Handy–Bessis bounds for a superconducting island with Josephson energy −25 cos φ − 4 cos 2φ + 0.6 cos 4φ

A superconducting island has H = 4n² + V in units of its charging energy e²/2C, with V = −25 cos φ − 4 cos 2φ + 0.6 cos 4φ. The phase φ has period 2π, and n = −i d/dφ counts Cooper pairs, with no cut-off. V has a local minimum of −28.4 at φ = 0; a local maximum of 21.6 at φ = π. Bound the lowest level, E₀.

Bounds, including derived ones, are rounded outwards (lower ones down, upper ones up). Widths come from the printed numbers.

The lowest state has no node, so cₜ = ∫ψ cos tφ dφ are the moments of a positive measure. For a test function h, (H − E)h = R with
  R = −4h″ + (−25 cos φ − 4 cos 2φ + 0.6 cos 4φ − E)h.
At E = E₀, ∫Rψ dφ = 0. Taking h = cos tφ gives
  0.3cₜ₊₄ − 2cₜ₊₂ − 12.5cₜ₊₁ + [4t² − E]cₜ − 12.5cₜ₋₁ − 2cₜ₋₂ + 0.3cₜ₋₄ = 0
With c₀ = 1, in terms of E, c₁, c₂ and c₃,
  c₄ = (5E + 125c₁ + 20c₂)/3
  c₅ = (125 − 20c₁ + 10Ec₁ + 125c₂ + 17c₃)/3
  c₆ = (60 + 100E + 2875c₁ − 89c₂ + 30Ec₂ + 375c₃)/9
  c₇ = (2500 + 625E + 15276c₁ + 200Ec₁ + 5375c₂ − 740c₃ + 30Ec₃)/9
  c₈ = (48048 − 7600E + 150E² − 190000c₁ + 7500Ec₁ + 6875c₂ + 1200Ec₂ + 15000c₃)/27

Their Toeplitz matrix must be positive. Where that fails, some h has R > 0, which the integral above forbids at E₀. At E = −23,
  h = 1.8 + cos 2φ
  h″ = −4 cos 2φ
  R = 39.4 − 57.5 cos φ + 32.1 cos 2φ − 12.5 cos 3φ − 0.92 cos 4φ + 0.3 cos 6φ
R is positive, with minimum 0.88 at φ = 0. As h > 0 too, the local energy E + R/h exceeds E, and E₀ > −23 (Barta).
At E = −20.46,
  h = 20.97 + 30 cos φ + 14.6 cos 2φ + 4 cos 3φ + cos 4φ
  h″ = −30 cos φ − 58.4 cos 2φ − 36 cos 3φ − 16 cos 4φ
  R = 25.1462 − 39.75 cos φ + 25.816 cos 2φ − 20.16 cos 3φ + 17.842 cos 4φ − 11.5 cos 5φ + 2.38 cos 6φ + 1.2 cos 7φ + 0.3 cos 8φ
R is positive, with minimum 0.19 at φ ≈ ±0.339. Also h > 0, so E₀ > −20.46.
At E = −12,
  h = −2 cos φ − cos 2φ
  h″ = 2 cos φ + 4 cos 2φ
  R = 27 − 15.5 cos φ − 3.3 cos 2φ + 15.9 cos 3φ + 2 cos 4φ − 0.6 cos 5φ − 0.3 cos 6φ
R is positive, with minimum 1.9 at φ ≈ ±0.915. Here h changes sign at φ ≈ ±1.20. Kept only where h < 0, so that hR < 0, the test function is a trial state of energy below E, so E₀ < −12.
At E = −20.36,
  h = −19.3 − 31 cos φ − 14 cos 2φ − 4 cos 3φ − cos 4φ
  h″ = 31 cos φ + 56 cos 2φ + 36 cos 3φ + 16 cos 4φ
  R = 22.252 − 28.86 cos φ + 3.46 cos 2φ + 14.76 cos 3φ − 17.94 cos 4φ + 11.2 cos 5φ − 2.2 cos 6φ − 1.2 cos 7φ − 0.3 cos 8φ
R is positive, with minimum 0.24 at φ ≈ ±0.754. Here h changes sign at φ ≈ ±2.15, so E₀ < −20.36.
The table has the best bounds found as more moments are used, each with an exactly checked h. Diagonalization guides the search for E. The interval's width is relative to the first excitation energy, E₁ − E₀ ≈ 15.5.

moments up to | largest parity block | E₀ | width | seconds
harmonic 4 | 3 | [−28.5, 21.7] | 3.2 | 0.03
harmonic 6 | 4 | [−22.2, −14.8] | 0.48 | 0.03
harmonic 8 | 5 | [−20.450, −20.378] | 0.0046 | 0.05
harmonic 10 | 6 | [−20.429, −20.404] | 0.0016 | 0.05
harmonic 12 | 7 | [−20.41636, −20.41587] | 3.2×10⁻⁵ | 0.04
harmonic 14 | 8 | [−20.416126, −20.416097] | 1.9×10⁻⁶ | 0.05
harmonic 16 | 9 | [−20.4161116, −20.4161109] | 4.5×10⁻⁸ | 0.08

E₀ is concave in the coefficient of cos 2φ in V, with slope ⟨cos 2φ⟩. The same method gives E₀ ≥ −21.02213 at −5 and E₀ ≥ −19.823305 at −3. The chords to E₀ ≤ −20.4161109 at −4 put ⟨cos 2φ⟩ in [0.592, 0.607], and diagonalization gives 0.600.

Let E* be the lowest level for V = −25 cos φ − 2 cos 2φ + 0.6 cos 4φ. With test functions h,
  R = −4h″ + (−25 cos φ − 2 cos 2φ + 0.6 cos 4φ − E)h
  0.3cₜ₊₄ − cₜ₊₂ − 12.5cₜ₊₁ + [4t² − E]cₜ − 12.5cₜ₋₁ − cₜ₋₂ + 0.3cₜ₋₄ = 0
  c₄ = (5E + 125c₁ + 10c₂)/3
  c₅ = (125 − 30c₁ + 10Ec₁ + 125c₂ + 7c₃)/3
  c₆ = (30 + 50E + 1625c₁ − 389c₂ + 30Ec₂ + 375c₃)/9
At E = −19.35,
  h = 56.8 + 79 cos φ + 34 cos 2φ + 10 cos 3φ + cos 4φ
  h″ = −79 cos φ − 136 cos 2φ − 90 cos 3φ − 16 cos 4φ
  R = 77.88 − 86.35 cos φ − 15 cos 2φ + 60.7 cos 3φ − 41.57 cos 4φ + 1.2 cos 5φ + 9.2 cos 6φ + 3 cos 7φ + 0.3 cos 8φ
R is positive, with minimum 0.69 at φ ≈ ±0.394. Also h > 0, so E* > −19.35.
At E = −19.14,
  h = −43 − 68 cos φ − 28 cos 2φ − 8 cos 3φ − cos 4φ
  h″ = 68 cos φ + 112 cos 2φ + 72 cos 3φ + 16 cos 4φ
  R = 54.68 − 74.92 cos φ + 44.68 cos 2φ − 31.02 cos 3φ + 19.06 cos 4φ + 0.1 cos 5φ − 7.4 cos 6φ − 2.4 cos 7φ − 0.3 cos 8φ
R is positive, with minimum 1.4 at φ ≈ ±0.866. Here h changes sign at φ ≈ ±2.31, so E* < −19.14.
Moments up to harmonic 16 put E* in [−19.2448350, −19.2448347], and E* − E₀ in [1.1712759, 1.1712769].